Sums of squares for the gap of a 6-state chain with a matrix-product ground state

On an infinite chain with the states |0⟩, |1⟩, |2⟩, |3⟩, |4⟩, |5⟩, Ω has amplitudes ⋯A(s₁)A(s₂)⋯, where
A(0) = [[0,2,0], [0,0,3], [0,0,0]]
A(1) = [[0,0,0], [1,0,0], [0,1,0]]
A(2) = [[0,0,0], [0,0,0], [2,0,0]]
A(3) = [[0,2,0], [0,0,−1], [0,0,0]]
A(4) = [[1,0,0], [0,1,0], [0,0,2]]
A(5) = [[3,0,0], [0,1,0], [0,0,−1]]
In H = Σhᵢ, each h projects 2 adjacent sites on the kernel of their density matrix in Ω. Bound the bulk gap Δ.

All bounds are rounded outwards (lower ones down, upper ones up). The percentage width comes from the printed bounds.

The entries of A(s₁)A(s₂) give the 2-site states that occur in Ω:
(1,1): 2|01⟩ + 2|31⟩ + |44⟩ + 3|45⟩ + 3|54⟩ + 9|55⟩
(1,2): 2|04⟩ + 2|05⟩ + 2|34⟩ + 2|35⟩ + 2|40⟩ + 2|43⟩ + 6|50⟩ + 6|53⟩
(1,3): 6|00⟩ − 2|03⟩ + 6|30⟩ − 2|33⟩
(2,1): 6|02⟩ + |14⟩ + 3|15⟩ − 2|32⟩ + |41⟩ + |51⟩
(2,2): 3|01⟩ + 2|10⟩ + 2|13⟩ − |31⟩ + |44⟩ + |45⟩ + |54⟩ + |55⟩
(2,3): 6|04⟩ − 3|05⟩ − 2|34⟩ + |35⟩ + 3|40⟩ − |43⟩ + 3|50⟩ − |53⟩
(3,1): |11⟩ + 2|24⟩ + 6|25⟩ + 4|42⟩ − 2|52⟩
(3,2): |14⟩ + |15⟩ + 4|20⟩ + 4|23⟩ + 2|41⟩ − |51⟩
(3,3): 3|10⟩ − |13⟩ + 4|44⟩ − 2|45⟩ − 2|54⟩ + |55⟩
They span 9 of 36 dimensions. Products of length 2 span all 3×3 matrices and 3 sites have exactly 9 zero-energy states. So on any longer stretch those differ only by their end indices, and Ω is the infinite chain's only one. The range of h, split into the parts P that it does not mix, is the orthogonal complement, spanned by these vectors:
P₁: |12⟩
P₂: |21⟩
P₃: |22⟩
P₄: |00⟩ − |30⟩; |03⟩ − |33⟩; |00⟩ + 2|03⟩ + |33⟩
P₅: |45⟩ − |54⟩; |10⟩ + |13⟩ + 2|31⟩ − |44⟩ − |45⟩; 2|01⟩ − 2|13⟩ − |44⟩ − |45⟩; |01⟩ − 2|10⟩ + |13⟩ − |31⟩ − 2|45⟩ − |54⟩ + |55⟩; 3|01⟩ − 3|10⟩ − |13⟩ + 3|31⟩ + 3|44⟩ + |45⟩ − 2|55⟩
P₆: |20⟩ − |23⟩; |14⟩ − |15⟩ − |32⟩; |14⟩ + |32⟩ + |51⟩; |02⟩ − |15⟩ + |32⟩ − |51⟩; |20⟩ − |32⟩ − 2|41⟩; |02⟩ − |14⟩ − 2|15⟩ + |20⟩ + |51⟩
P₇: |04⟩ + |34⟩ − |35⟩ − |40⟩; |04⟩ + |34⟩ + |43⟩ − |50⟩; |05⟩ − |35⟩ + |40⟩ − |43⟩; |05⟩ + |40⟩ + |43⟩ − |53⟩; |05⟩ − 2|34⟩ + |43⟩; |05⟩ + 2|35⟩ − |53⟩
P₈: |24⟩ + |52⟩; |24⟩ − |25⟩ + |42⟩; |24⟩ − |42⟩ − |52⟩; 2|11⟩ − |24⟩

The transfer map E(X) = ΣA(s)XA(s)ᵀ is [[10,8,0], [1,2,10], [4,1,5]] on X₁₁,X₂₂,X₃₃, [[4,4], [1,1]] on X₁₂,X₂₃ (likewise transposed) and −1 on X₁₃ (likewise transposed). From (x + 1)²x²(x − 5)²(x − 14)(x² − 3x + 20) = 0 its top eigenvalue is λ = 14, with left eigenvector L = diag(49, 36, 40) and right R = diag(2, 1, 1). The next in modulus is 5, so the correlation length is 0.971.

One site has density matrix [[260,0,0,44,0,0], [0,56,0,0,0,0], [0,0,160,0,0,0], [44,0,0,116,0,0], [0,0,0,0,147,125], [0,0,0,0,125,479]]/1218. A single mode Σₓe^(ikx)(Oₓ − ⟨O⟩)Ω is orthogonal to Ω, so Δ is at most its energy f/S, where f and S are the Fourier sums over all x of ⟨O₀†HOₓ⟩ and of the connected Cₓ = ⟨O₀†Oₓ⟩. Cₓ and S come from unrounded values. The 9 best distinct bounds from the |s⟩⟨t|, with k the best multiple of π/2 or π/3 for each O:
O | ⟨O⟩ | C₀, C₁, C₂ | f | k | S | Δ ≤
|0⟩⟨0| | 130/609 | 0.168, 0.00616, −0.0196 | 0.1583 − 0.03693 cos k | π/3 | 0.2031 | 0.689
|0⟩⟨3| | 22/609 | 0.0939, −0.0185, −0.00507 | 0.09500 − 0.01393 cos k | 2π/3 | 0.1183 | 0.862
|0⟩⟨4| | 0 | 7/58, 211/8526, 0.00838 | 0.1474 + 0.01598 cos k | 0 | 0.1962 | 0.833
|2⟩⟨1| | 0 | 4/87, 0, 80/29841 | 0.05405 − 0.004159 cos k | 0 | 0.05432 | 0.919
|2⟩⟨2| | 80/609 | 0.114, −0.0173, −0.0173 | 0.08886 − 0.06153 cos k | π/3 | 0.1170 | 0.497
|5⟩⟨1| | 0 | 4/87, 22/4263, 13/8526 | 0.0532 − 0.00589 cos k | 0 | 0.0610 | 0.776
|5⟩⟨2| | 0 | 80/609, −40/1421, 20/9947 | 0.1282 − 0.03479 cos k | π | 0.1920 | 0.849
|5⟩⟨3| | 0 | 2/21, 23/1421, 0.00716 | 0.1027 − 0.003170 cos k | 0 | 213/1421 | 0.665
|5⟩⟨5| | 0.393 | 0.239, 608/7569, 0.0278 | 0.2029 − 0.006270 cos k | 0 | 0.4434 | 0.444
Optimizing a plane wave of one tensor B that replaces the A's on 1, 2 sites (45, 270 parameters, 0.1 s) gives Δ ≤ 0.184, 0.171 at k = 17π/48.

Lower bounds. Let εₘ be the least nonzero level of m consecutive terms with open ends. Terms more than 1 apart commute, so their products are ≥ 0, and ‖h‖ ≤ 1. Squaring the block and adding its translates, as Knabe did, then gives Δ ≥ (mεₘ − 1)/(m − 1), which no length below makes positive. More flexibly, a semidefinite program makes Σᵢⱼhᵢhⱼ/(m − |i − j|) − γΣhᵢ/m + Y⊗1 − 1⊗Y ≥ 0 on the block, where Y acts on the excited states of m − 1 terms, within each class of strings that they connect. Over all translates Y cancels and only distant products are missing, so H² ≥ γH and Δ ≥ γ.
m | largest matrix | εₘ ≥ | unknowns in Y | γ | seconds
2 | 44 | 0.1417 | 76 | fails (≈ −0.12) | 0.07
3 | 232 | 0.1406 | 3254 | 0.138 | 10

What mattered at m = 3. Each version of that inequality is limited by a worst block state (uncertified), whose products at distance 0, 1, … add up to about the best γ, in units of its energy. With Y = 0 it has 37, 52, 11% of its energy on successive terms, whereas Y forces equal shares.
version | % of its energy in the leading parts of h | products by distance | γ
Y = 0 | P₆: 43, P₅: 39, P₇: 17, P₈: 1, the rest: <1 | 1.000, −1.299, 0.036 | none
no products beyond distance 1 | P₇: 32, P₅: 30, P₆: 29, P₈: 5, the rest: 4 | 1.0000, −0.9741 | 0.0258
full | P₅: 36, P₆: 31, P₇: 23, P₈: 9, the rest: 1 | 1.000, −0.907, 0.046 | 0.138
The best trial state puts <1, <1, ≈0, <1, 35, 26, 28, 11% of its energy in P₁, P₂, P₃, P₄, P₅, P₆, P₇, P₈.

So 0.138 ≤ Δ ≤ 0.171, a width of 19% of the upper bound. A ring of 5 sites has gap 0.175 (uncertified), but these bounds are for the infinite chain.